Ground-state bootstrap of a Kerr oscillator with one-photon driving

A bosonic mode a has, with no cut-off on the number of quanta,
  H = a†²a² + 0.25(a† + a) − 0.25(a†³a + a†a³).
Bound its lowest eigenvalue E₀ on both sides.

Bounds, including derived ones, are rounded outwards (lower ones down, upper ones up). Widths and growth factors come from the printed numbers, and keep two significant digits.

Means are taken in a ground state, averaged over complex conjugation, so they are real. The equation of motion is
  [a, H] = −0.75a†²a + 2a†a² − 0.25a³ + 0.25
For y(m, n) = ⟨a†ᵐaⁿ⟩, stationarity is the recursion
  −0.25(m − 3n) y(m + 2, n) + 2(m − n) y(m + 1, n + 1) − 0.25(3m − n) y(m, n + 2) + 0.75n(n − 1) y(m + 1, n − 1) + (m − n)(m + n − 1) y(m, n) − 0.75m(m − 1) y(m − 1, n + 1) − 0.25n y(m, n − 1) + 0.25m y(m − 1, n) + 0.25n(n − 2)(n − 1) y(m, n − 2) − 0.25m(m − 2)(m − 1) y(m − 2, n) = 0
Some of its first cases, as ⟨[O, H]⟩ = 0, are
  O = a: −0.25⟨a³⟩ + 1.25⟨a†a²⟩ + 0.25 = 0
  O = a²: −0.5⟨a⁴⟩ + 4⟨a†a³⟩ − 1.5⟨a†²a²⟩ + 2⟨a²⟩ − 1.5⟨a†a⟩ + 0.5⟨a⟩ = 0
  O = a†a²: 0.25⟨a†a⁴⟩ + 0.75⟨a†²a³⟩ + 0.5⟨a†a²⟩ − 0.25⟨a²⟩ + 0.5⟨a†a⟩ = 0
  O = a³: −0.75⟨a⁵⟩ + 6⟨a†a⁴⟩ − 2.25⟨a†²a³⟩ + 6⟨a³⟩ − 4.5⟨a†a²⟩ + 0.75⟨a²⟩ − 1.5⟨a⟩ = 0
No operator lowers the ground energy, so ⟨O†[H, O]⟩ ≥ 0:
  O = a: ⟨a†a³⟩ − 2⟨a†²a²⟩ − 0.25⟨a⟩ ≥ 0
  O = a†: −⟨a†a³⟩ + 2⟨a†²a²⟩ − 1.5⟨a²⟩ + 4⟨a†a⟩ + 0.25⟨a⟩ ≥ 0
  O = a†a: ⟨a†a³⟩ − 0.25⟨a⟩ ≥ 0
  O = a²: 2⟨a†²a⁴⟩ − 4⟨a†³a³⟩ + 1.5⟨a†a³⟩ − 2⟨a†²a²⟩ − 0.5⟨a†a²⟩ ≥ 0
  O = a†²: −2⟨a†²a⁴⟩ + 4⟨a†³a³⟩ − 11.5⟨a†a³⟩ + 26⟨a†²a²⟩ + 0.5⟨a†a²⟩ − 12⟨a²⟩ + 32⟨a†a⟩ + ⟨a⟩ + 4 ≥ 0

For a short certificate, H equals −0.356 + v†Gv, where the positive pivots of G's Gaussian elimination show that it is a sum of squares:
  v = (a², a†a, a, a†, 1), G = [0.6809, −0.25, 0.2149, 0, 0.0595; −0.25, 0.3191, −0.28169, 0.06679, −0.2945; 0.2149, −0.28169, 0.24999, −0.0595, 0.2631; 0, 0.06679, −0.0595, 0.01991, −0.07989; 0.0595, −0.2945, 0.2631, −0.07989, 0.33609], pivots ≈ 0.68, 0.23, 0.0013, 2.8×10⁻⁴, 0.0028
So E₀ ≥ −0.356.

By themselves, squares O†O with O above degree 2 add nothing, since their leading terms can't cancel. They count in the rows that impose both ⟨O†O⟩ ≥ 0 and ⟨O†[H, O]⟩ ≥ 0. The table has the least and greatest ⟨H⟩ that the constraints allow, for all O up to a degree, from exactly checked semidefinite duals. The width between them is relative to 0.0994, the best upper bound's gain over the best coherent state, whose energy is about −0.2362.

constraints | free moments | lower | upper | width | seconds
squares only | 8 | −0.33648 | none | — | 0.02
both, degree 2 | 9 | −0.33648 | −0.0169 | 3.2 | 0.03
both, degree 3 | 12 | −0.3355572 | −0.3306 | 0.050 | 0.07
both, degree 4 | 15 | −0.3355528147 | −0.3355528145 | 2.0×10⁻⁹ | 0.1

A trial state with 70 oscillator states gives E₀ ≤ −0.3355528146. With constraints left out at degree 3, each bound's distance from the opposite end of the best interval, [−0.3355528147, −0.3355528146], grows by the factor in brackets:

restriction | lower | upper
O above degree 2 only annihilates | −0.33624 (×160) | −0.2867 (×9.9)
O above degree 2 has at most one creation operator | −0.33575 (×45) | −0.2925 (×8.7)
⟨O†[H, O]⟩ ≥ 0 only to degree 2, stationarity kept | −0.335596 (×9.8) | −0.3041 (×6.4)
⟨O†O⟩ only to degree 2 | −0.33648 (×210) | −0.2560 (×16)

With ⟨H⟩ at most the trial state's energy, the constraints bound other means, beside uncertified values.

mean of | certified at degree 3 | an optimum with squares only
a†a | [0.70596, 0.70616] | 0.71
a†²a² | [0.13099, 0.13101] | 0.14
a† + a | [−1.34973, −1.34959] | −1.35
a†² + a² | [0.70279, 0.70282] | 0.71

The best coherent state, rounded to a = −0.6, gives E₀ ≤ −0.2352. On the Fock states |0⟩, |1⟩, |2⟩, |3⟩, |4⟩,
  H = [0, 0.25, 0, 0, 0; 0.25, 0, 0.25√2, −0.25√6, 0; 0, 0.25√2, 2, 0.25√3, −√3; 0, −0.25√6, 0.25√3, 6, 0.5; 0, 0, −√3, 0.5, 12],
and the vector (−0.76, 1, −0.2, 0.11, −0.03) gives E₀ ≤ −0.3286. The ratio ⟨a†²a²⟩/⟨a†a⟩² is in [0.2626, 0.2629], so the number distribution is narrower than Poisson's.